An electron in a layer with a magnetic field and a Robin wall: local-energy bounds

In effective atomic units, H = −½ d²/dz² + 0.125z² acts in the 1D continuum region 0 < z < 2, with ∂ψ/∂z = 2ψ at z = 0 and ψ = 0 at z = 2. A magnetic field B = 0.5 lies in the plane of the walls, and the momentum along them centres its parabola at z = 0. Bound E, the second level, from both sides.

Bounds, including intermediate ones, are rounded outwards (lower ones down, upper ones up). Gaps and shortfalls come from the printed numbers.

Since 0.125z² ≥ 0, and the second level without it is at least 3.583, E ≥ 3.583.

Put z = 2x and write ψ = f(x). On 0 < x < 1,
  Hf = [−f″ + 4x² f]/8.
The boundary conditions are f′(0) = 4f(0) and f(1) = 0. Any such f with one simple node and a bounded local energy e = Hf/f is the second eigenfunction of H − e, with eigenvalue 0, so E lies between the extremes of e. The node is put at x = 2/5. For e to stay finite, f needs f″(1) = 0 and f″(2/5) = 0.

Degree 5 allows:
  f = (1 − x)(2 − 5x)(56 + 420x + 210x² − 425x³) = 112 + 448x − 2240x² − 220x³ + 4025x⁴ − 2125x⁵,
  f′ = 448 − 4480x − 660x² + 16100x³ − 10625x⁴,
  f″ = −4480 − 1320x + 48300x² − 42500x³,
  8·Hf = 4480 + 1320x − 47852x² + 44292x³ − 8960x⁴ − 880x⁵ + 16100x⁶ − 8500x⁷,
  e = (560 + 2125x + 56x² + 420x³ + 210x⁴ − 425x⁵)/(112 + 840x + 420x² − 850x³).
Expand both polynomials in x^j(1 − x)^(5 − j):
j | numerator | denominator | ratio
0 | 560 | 112 | 5.00
1 | 4925 | 1400 | 3.52
2 | 14156 | 4900 | 2.89
3 | 18938 | 6570 | 2.88
4 | 12518 | 3480 | 3.60
5 | 2946 | 522 | 5.64
The denominators are positive, so f has no other zero and e is a weighted mean of the ratios. Rows 3 and 5, rounded outwards, prove 2.88 ≤ E ≤ 5.65.

Degree 8 does better:
  f = (1 − x)(2 − 5x)(8 + 60x + 76x² − 107x³ − 89x⁴ + 123x⁵ − 35x⁶) = 16 + 64x − 228x² − 446x³ + 951x⁴ + 334x⁵ − 1376x⁶ + 860x⁷ − 175x⁸,
  f′ = 64 − 456x − 1338x² + 3804x³ + 1670x⁴ − 8256x⁵ + 6020x⁶ − 1400x⁷,
  f″ = −456 − 2676x + 11412x² + 6680x³ − 41280x⁴ + 36120x⁵ − 9800x⁶,
  8·Hf = 456 + 2676x − 11348x² − 6424x³ + 40368x⁴ − 37904x⁵ + 13604x⁶ + 1336x⁷ − 5504x⁸ + 3440x⁹ − 700x¹⁰,
  e = (57 + 534x + 308x² − 1060x³ + 566x⁴ − 107x⁵ − 89x⁶ + 123x⁷ − 35x⁸)/(16 + 120x + 152x² − 214x³ − 178x⁴ + 246x⁵ − 70x⁶).
Expand both polynomials in x^j(1 − x)^(8 − j):
j | numerator | denominator | ratio
0 | 57 | 16 | 3.563
1 | 990 | 248 | 3.992
2 | 5642 | 1440 | 3.918
3 | 15194 | 4114 | 3.693
4 | 22566 | 6352 | 3.553
5 | 19599 | 5530 | 3.544
6 | 9816 | 2708 | 3.625
7 | 2630 | 696 | 3.779
8 | 297 | 72 | 4.125
Rows 5 and 8 prove 3.544 ≤ E ≤ 4.125.

The next level is Δ ≈ 5.05 higher. Polynomials that share a numerical solution's node, near x = 0.4043, are fitted to flatten e about its energy. Checked exactly, they give:
degree | lower | upper | gap/Δ | seconds
7 | 3.61 | 3.82 | 0.042 | 0.01
9 | 3.722 | 3.733 | 0.0022 | 0.02
11 | 3.72813 | 3.72842 | 5.7e-5 | 0.03
13 | 3.7282795 | 3.7282857 | 1.2e-6 | 0.04
16 | 3.7282827266 | 3.7282827293 | 5.3e-10 | 0.06

At E ≈ 3.7283 the eigenfunction's series begins 1 + 4x − 14.9x² − 19.9x³ + 37.4x⁴ + 30.5x⁵, and f/16 begins 1 + 4x − 14.3x² − 27.9x³ + 59.4x⁴ + 20.9x⁵. The printed f of degree 8 has ⟨z⟩ ≈ 0.9214, against 0.9066 for the eigenfunction (both uncertified). Its bounds are 0.12 Δ apart, while its mean energy is only 1.6e-4 Δ below E (from unrounded values). With the node held at 2/5, the fit of degree 16 gives only 3.65 ≤ E ≤ 3.82, a gap of 0.034 Δ. The comparison bound falls short of the best upper bound by 0.029 Δ (potential's minimum).

Local-energy bounds on the same level with ∂ψ/∂z = −σψ at z = 2:
σ | lower | upper
0 | 2.1037 | 2.1038
0.5 | 2.3289 | 2.3290
5 | 3.2144 | 3.2145
∞ (ψ = 0) | 3.7282 | 3.7283